Handy–Bessis bounds for the well 0.5 exp(4x) + exp(3x) + 6 exp(2x) − 10 exp(x) + 20 exp(−x) + 0.1 exp(−2x)

A particle on the whole line has H = ½p² + V, with V = 0.5 exp(4x) + exp(3x) + 6 exp(2x) − 10 exp(x) + 20 exp(−x) + 0.1 exp(−2x) and ħ = m = 1. Bound the lowest level, E₀.

Bounds, including derived ones, are rounded outwards (lower ones down, upper ones up). Widths and widening factors come from the printed numbers.

In z = eˣ the potential is 0.5z⁴ + z³ + 6z² − 10z + 20z⁻¹ + 0.1z⁻², and a prime is d/dx = z d/dz. The lowest state has no node, so μₜ = ∫zᵗψ dx are the moments of a positive measure. For a test function h, (H − E)h = R with
  R = −0.5h″ + (0.5z⁴ + z³ + 6z² − 10z + 20z⁻¹ + 0.1z⁻² − E)h.
At E = E₀, ∫Rψ dx = 0. Taking h = zᵗ for any integer t gives
  0.5μₜ₊₄ + μₜ₊₃ + 6μₜ₊₂ − 10μₜ₊₁ − [0.5t² + E]μₜ + 20μₜ₋₁ + 0.1μₜ₋₂ = 0
With μ₀ = 1, in terms of E, μ₁, μ₋₁, μ₂, μ₋₂ and μ₃,
  μ₄ = 2E + 20μ₁ − 40μ₋₁ − 12μ₂ − 0.2μ₋₂ − 2μ₃
  μ₋₃ = 100 − 60μ₁ + 5μ₋₁ + 10Eμ₋₁ − 10μ₂ − 200μ₋₂ − 5μ₃
  μ₅ = −40 − 4E − 39μ₁ + 2Eμ₁ + 79.8μ₋₁ + 44μ₂ + 0.4μ₋₂ − 8μ₃
  μ₋₄ = −20060 + 11990μ₁ − 900μ₋₁ − 2000Eμ₋₁ + 1995μ₂ + 40020μ₋₂ + 10Eμ₋₂ + 1000μ₃

Their Hankel matrix must be positive, also when weighted by z. Where that fails, some h has R > 0, which the integral above forbids at E₀. At E = 19,
  h = 7z² − 42z + 91.4 − 87.7z⁻¹ + 42z⁻² − 10z⁻³ + z⁻⁴
  h″ = 28z² − 42z − 87.7z⁻¹ + 168z⁻² − 90z⁻³ + 16z⁻⁴
  R = 3.5z⁶ − 14z⁵ + 45.7z⁴ − 274.45z³ + 754.7z² − 444.2z − 1456.4 + 3054.95z⁻¹ − 2520.86z⁻² + 1056.23z⁻³ − 222.8z⁻⁴ + 19z⁻⁵ + 0.1z⁻⁶
R is positive for z > 0, with minimum 0.10 at z ≈ 1.22. As h > 0 too, the local energy E + R/h exceeds E, and E₀ > 19 (Barta).
At E = 21.7,
  h = 9z³ − 82z² + 296.7z − 540.47 + 531.9z⁻¹ − 295z⁻² + 92z⁻³ − 15z⁻⁴ + z⁻⁵
  h″ = 81z³ − 328z² + 296.7z + 531.9z⁻¹ − 1180z⁻² + 828z⁻³ − 240z⁻⁴ + 25z⁻⁵
  R = 4.5z⁷ − 32z⁶ + 120.35z⁵ − 555.535z⁴ + 2089.88z³ − 3702.02z² + 121.26z + 10649.499 − 19100.41z⁻¹ + 16566.453z⁻² − 8101.21z⁻³ + 2246z⁻⁴ − 325z⁻⁵ + 18.5z⁻⁶ + 0.1z⁻⁷
R is positive for z > 0, with minimum 0.069 at z ≈ 0.920. Here h changes sign at z ≈ 0.622 and 2.16. Kept only where h < 0, so that hR < 0, the test function is a trial state of energy below E, so E₀ < 21.7.
The table has the best bounds found as more moments are used, each with an exactly checked h. Diagonalization guides the search for E. The interval's width is relative to the first excitation energy, E₁ − E₀ ≈ 8.76.

moments | matrix size | E₀ | width | seconds
z⁻³ to z³ | 4 | ≥ 15.5 | — | 0.03
z⁻⁴ to z⁴ | 5 | ≥ 16.3 | — | 0.03
z⁻⁵ to z⁵ | 6 | ≥ 17.6 | — | 0.05
z⁻⁶ to z⁶ | 7 | [19.3, 31.6] | 1.4 | 0.07
z⁻⁷ to z⁷ | 8 | [19.3, 21.4] | 0.24 | 0.07
z⁻⁸ to z⁸ | 9 | [20.28, 21.4] | 0.13 | 0.09
z⁻¹⁰ to z¹⁰ | 11 | [20.43, 20.67] | 0.027 | 0.1
z⁻¹² to z¹² | 13 | [20.507, 20.549] | 0.0048 | 0.2
z⁻¹⁴ to z¹⁴ | 15 | [20.5347, 20.5391] | 5.0×10⁻⁴ | 0.3
z⁻¹⁶ to z¹⁶ | 17 | [20.5372, 20.5384] | 1.4×10⁻⁴ | 0.4

With moments from z⁻¹⁰ to z¹⁰: leaving out the matrix weighted by z widens the interval to [19.6, 23.1], by a factor of 15.

Let E* be the lowest level for V = 0.5 exp(4x) + exp(3x) + 3 exp(2x) − 10 exp(x) + 20 exp(−x) + 0.1 exp(−2x). With test functions h,
  R = −0.5h″ + (0.5z⁴ + z³ + 3z² − 10z + 20z⁻¹ + 0.1z⁻² − E)h
  0.5μₜ₊₄ + μₜ₊₃ + 3μₜ₊₂ − 10μₜ₊₁ − [0.5t² + E]μₜ + 20μₜ₋₁ + 0.1μₜ₋₂ = 0
  μ₄ = 2E + 20μ₁ − 40μ₋₁ − 6μ₂ − 0.2μ₋₂ − 2μ₃
  μ₋₃ = 100 − 30μ₁ + 5μ₋₁ + 10Eμ₋₁ − 10μ₂ − 200μ₋₂ − 5μ₃
  μ₅ = −40 − 4E − 39μ₁ + 2Eμ₁ + 79.8μ₋₁ + 32μ₂ + 0.4μ₋₂ − 2μ₃
At E = 14,
  h = 4z² − 27z + 66.47 − 72.6z⁻¹ + 39z⁻² − 10z⁻³ + z⁻⁴
  h″ = 16z² − 27z − 72.6z⁻¹ + 156z⁻² − 90z⁻³ + 16z⁻⁴
  R = 2z⁶ − 9.5z⁵ + 18.235z⁴ − 90.83z³ + 352.31z² − 377z − 636.68 + 1960.4z⁻¹ − 1966.353z⁻² + 947.74z⁻³ − 218.1z⁻⁴ + 19z⁻⁵ + 0.1z⁻⁶
R is positive for z > 0, with minimum 0.031 at z ≈ 1.40. Also h > 0, so E* > 14.
Moments from z⁻¹⁶ to z¹⁶ put E* in [15.42661, 15.4277], and E* − E₀ in [−5.11179, −5.10950].